Hydrogen near a hard hyperbolic hollow

Let r₁ and r₂ be the distances from z = −3 and z = 3 on the axis. An electron is kept to r₁ − r₂ > 3, with ψ = 0 on the boundary and H = −½∇² − 1/r₂, in atomic units. Enclose E, the lowest level with L_z = 1, in the 3D continuum.

Bounds are rounded outwards (lower ones down, upper ones up), as are the least and greatest ratios before they are added. Gaps come from the printed numbers.

Removing the wall gives E ≥ −1/8.

With ξ, η = (r₁ ± r₂)/6 and ψ = (x + iy) f(ξ)g(η), 2r₁r₂(H − ε)ψ/ψ = α(ξ) + β(η), where
  αf = (1 − ξ²)f″ − 4ξf′ − (18εξ² + 6ξ)f,
  βg = (η² − 1)g″ + 4ηg′ + (18εη² − 6η)g.
For positive f and g that vanish at the wall, min α + min β ≥ 0 proves E ≥ ε, and max α + max β ≤ 0 proves E ≤ ε, since (H − ε)ψ/ψ then has one sign (Barta). Write ε = −p²/18. Put t = (ξ − 1)/(ξ + 1) in f and η = 1 − ½t in g, with derivatives in t from now on. The form f = e^(−pξ)(ξ + 1)^σ u(t), with σ = 3/p − 2, keeps α bounded. When a quotient's numerator and denominator are expanded in t^j(1 − t)^(n − j), it is a weighted mean of the ratios of their coefficients.

At p = 0.898:
  201601αu = −(201601t − 403202t² + 201601t³)u″ − (403202 − 586756.792t − 540596t²)u′ − (863479.355196 + 632702t)u,
  u = 19 + 14t + t²,
  α = (−22050935.748724 − 17105059.884744t − 173045.771196t² + 45288t³)/[201601(19 + 14t + t²)],
  with ratios −22050935.748724/3830419 ≈ −5.757, −83257867.130916/14313671 ≈ −5.817, −100535972.786856/17337686 ≈ −5.799, −39283753.404664/6854434 ≈ −5.731.
  βg = −(4t − t²)g″ − (8 − 4t)g′ − (6.806404 − 3.806404t + 0.201601t²)g, and a finite β needs g″(1) = −(4/3)g′(1),
  g = (1 − t)(39 − 23t + 6t² − t³) = 39 − 62t + 29t² − 7t³ + t⁴,
  β = (230.550244 − 143.002952t + 41.751845t² + 6.281651t³ − 5.01601t⁴ + 0.201601t⁵)/(39 − 23t + 6t² − t³),
  with ratios 230.550244/39 ≈ 5.912, 1009.748268/172 ≈ 5.871, 1775.242477/304 ≈ 5.840, 1579.021914/269 ≈ 5.870, 713.542239/119 ≈ 5.996, 130.766379/21 ≈ 6.227.
Since −5.82 + 5.83 > 0, E ≥ −0.044801.

At p = 0.888:
  1369αu = −(1369t − 2738t² + 1369t³)u″ − (2738 − 3826.688t − 3774t²)u′ − (6045.795264 + 4488t)u,
  u = 18 + 14t + t²,
  α = (−147156.314752 − 120065.501696t − 2912.419264t² + 322t³)/[1369(18 + 14t + t²)],
  with ratios −147156.314752/24642 ≈ −5.972, −561534.445952/93092 ≈ −6.032, −684512.366912/113627 ≈ −6.024, −269812.235712/45177 ≈ −5.972.
  βg = −(4t − t²)g″ − (8 − 4t)g′ − (6.788544 − 3.788544t + 0.197136t²)g,
  g = (1 − t)(56 − 33t + 8t² − t³) = 56 − 89t + 41t² − 9t³ + t⁴,
  β = (331.841536 − 191.819584t + 23.63008t² + 15.602384t³ − 5.365632t⁴ + 0.197136t⁵)/(56 − 33t + 8t² − t³),
  with ratios 331.841536/56 ≈ 5.926, 1467.388096/247 ≈ 5.941, 2574.767104/436 ≈ 5.905, 2253.99048/385 ≈ 5.855, 988.65872/170 ≈ 5.816, 174.08592/30 ≈ 5.803.
Since −5.97 + 5.95 < 0, E ≤ −0.043808.

Polynomials fitted to flatten α and β do better, and are checked exactly. Numerical solutions guide the fits and each ε. The ranges are taken at ε ≈ E, and gaps are relative to the free level's binding 1/8.
degree | range of α | range of β | lower | upper | relative gap | seconds
2 | 3.9e-4 | 4.4 | −0.054 | −0.031 | 0.18 | 0.1
3 | 5.6e-6 | 0.42 | −0.0461 | −0.0437 | 0.019 | 0.1
4 | 1.9e-7 | 0.019 | −0.044353 | −0.044260 | 7.4e-4 | 0.1
6 | 1.0e-9 | 2.4e-6 | −0.044303265 | −0.044303253 | 9.6e-8 | 0.1
α and β approach the separation constants −5.897 and 5.897 (uncertified).

Scaling the wall and both foci together:
nucleus's z | lower | upper
2.1 | −0.03745 | −0.03744
2.7 | −0.04171 | −0.04170
3 | −0.04431 | −0.04430
4.2 | −0.05823 | −0.05822